Dicke model of 10 + 2 + 20 qubits with a diamagnetic term

Qubits with Pauli matrices X, Y, Z form groups of N = 10, 2 and 20, and Σₛ sums over group s. They couple to an untruncated mode through q = a + a† and yₛ = ΣₛXᵢ/√Nₛ. In units of a's quantum,
H = a†a + 0.25Σ₁Zᵢ + 0.5Σ₂Zᵢ + Σ₃Zᵢ + 0.1q² + 0.3qy₁ + 0.4qy₂ + 0.3qy₃.
Enclose the ground energy E over all spin sectors, and ⟨q²⟩.

Bounds are rounded outwards (lower ones down, upper ones up), and product states' energies are rounded up. Gaps come from the printed numbers.

With |A|² = A†A, a†a = |a − a†|²/4 + q²/4 − 1/2, so the commuting coordinates x = (q, y₁, y₂, y₃) have the potential xᵀKx/4, with K = [1.4, 0.6, 0.8, 0.6; 0.6, 0, 0, 0; 0.8, 0, 0, 0; 0.6, 0, 0, 0]. The qubits' splittings are Δ = 0.5, 1, 2. If each group were an oscillator (Holstein–Primakoff), the squared frequencies would be the eigenvalues of diag(1, 0.5, 1, 2)(K + diag(0, 0.5, 1, 2)), so z⁴ − 6.65z³ + 11.06z² − 3.83z − 0.14 = 0 and z ≈ −0.0333, 0.521, 1.89, 4.27. A negative root means that ⟨X⟩ = 0 is unstable at large N, so there is no estimate. A product state with ⟨X⟩ = 0.368, 0.509, 0.07, and each mode in its best Gaussian state, gives E ≤ −23.426. Ritz's method on 1911 permutation-symmetric states about ⟨X⟩ = 0 gives E ≤ −23.622, a gain of C ≈ 0.196.

From below, subtract |A|²/4 for one operator A on each mode and each qubit, as if the ground state were a Gaussian in x.
For a: A = (a − a†) + 1.041q + 0.483y₁ + 0.458y₂ + 0.205y₃. Its commutator leaves (1.041 − 1)/2 = 0.0205.
For a qubit of group 1: A = −icY + 0.75(X − y₁/√10) + (0.311q + 0.547y₁ − 0.123y₂ − 0.028y₃)/√10. Its own X has the weight 0.75 + (0.547 − 0.75)/10 = 0.7297, so c = 0.5/0.7297 ≈ 0.68521 makes the commutator supply 0.25Z. In the sum over the group, Σ(X − y/√N)² = N − y² and its cross terms cancel, so the group costs 10(c² + 0.75²)/4 ≤ 2.581.
For a qubit of group 2: A = −icY + 1.132(X − y₂/√2) + (0.365q − 0.153y₁ + 1.025y₂ − 0.027y₃)/√2. Its own X has the weight 1.132 + (1.025 − 1.132)/2 = 1.0785, so c = 1/1.0785 ≈ 0.92721, and the cost is 2(c² + 1.132²)/4 ≤ 1.071.
For a qubit of group 3: A = −icY + 1.418(X − y₃/√20) + (0.289q − 0.062y₁ − 0.049y₂ + 1.401y₃)/√20. Its own X has the weight 1.418 + (1.401 − 1.418)/20 = 1.41715, so c = 2/1.41715 ≈ 1.4113, and the cost is 20(c² + 1.418²)/4 ≤ 20.013.
Let W's rows be the linear forms in x that end each A. What is left of K is
K + diag(0, 0.75², 1.132², 1.418²) − WᵀW = [0.002852, 0.000843, 0.001511, 0.000269; 0.000843, 0.002749, −0.000146, −0.000968; 0.001511, −0.000146, 0.003505, −0.00101; 0.000269, −0.000968, −0.00101, 0.004385].
That is positive semidefinite, with the nonzero pivots 0.0029, 0.0025, 0.0026, 0.0032, so E ≥ 0.0205 − 2.581 − 1.071 − 20.013 = −23.6445.

With more digits, and with parts of W left out:
restriction | lower bound | gap/C | time
no x in the mode's A (adiabatic) | −24.018 | 2.0 | 10 ms
W diagonal | −24.892 | 6.5 | 10 ms
no q in the qubits' A | −23.755 | 0.68 | 10 ms
no y in the mode's A | −23.896 | 1.4 | 20 ms
no restriction | −23.639 | 0.087 | 20 ms

Re-optimized squares give H + 0.05q² ≥ −23.548 and H − 0.05q² ≥ −23.793. Subtracting E ≤ −23.622 and dividing shows 1.48 ≤ ⟨q²⟩ ≤ 3.42 in the ground state, where a's vacuum has 1.

With one thing changed, and C taken afresh in each row:
change | product state's ⟨X⟩ | its energy | oscillator estimate | E | gap/C
mode–qubit couplings × 0.25 | 0, 0, 0 | −23.4083920 | −23.4167530 | [−23.4167394, −23.4167344] | 6.0e-4
× 0.5 | 0, 0, 0 | −23.408392 | −23.444256 | [−23.443950, −23.443860] | 0.0025
× 0.75 | 0, 0, 0 | −23.40839 | −23.50282 | [−23.49989, −23.49894] | 0.010
× 1.5 | 0.921, 0.962, 0.385 | −25.627 | unstable | [−25.788, −25.695] | 1.4
× 2 | 0.982, 0.992, 0.677 | −31.698 | unstable | [−31.826, −31.748] | 1.6
each N × 4 | 0.368, 0.509, 0.07 | −93.980 | unstable | [−94.217, −94.178] | 0.20
each N × 20 | 0.368, 0.509, 0.07 | −470.266 | unstable | [−470.512, −470.427] | 0.53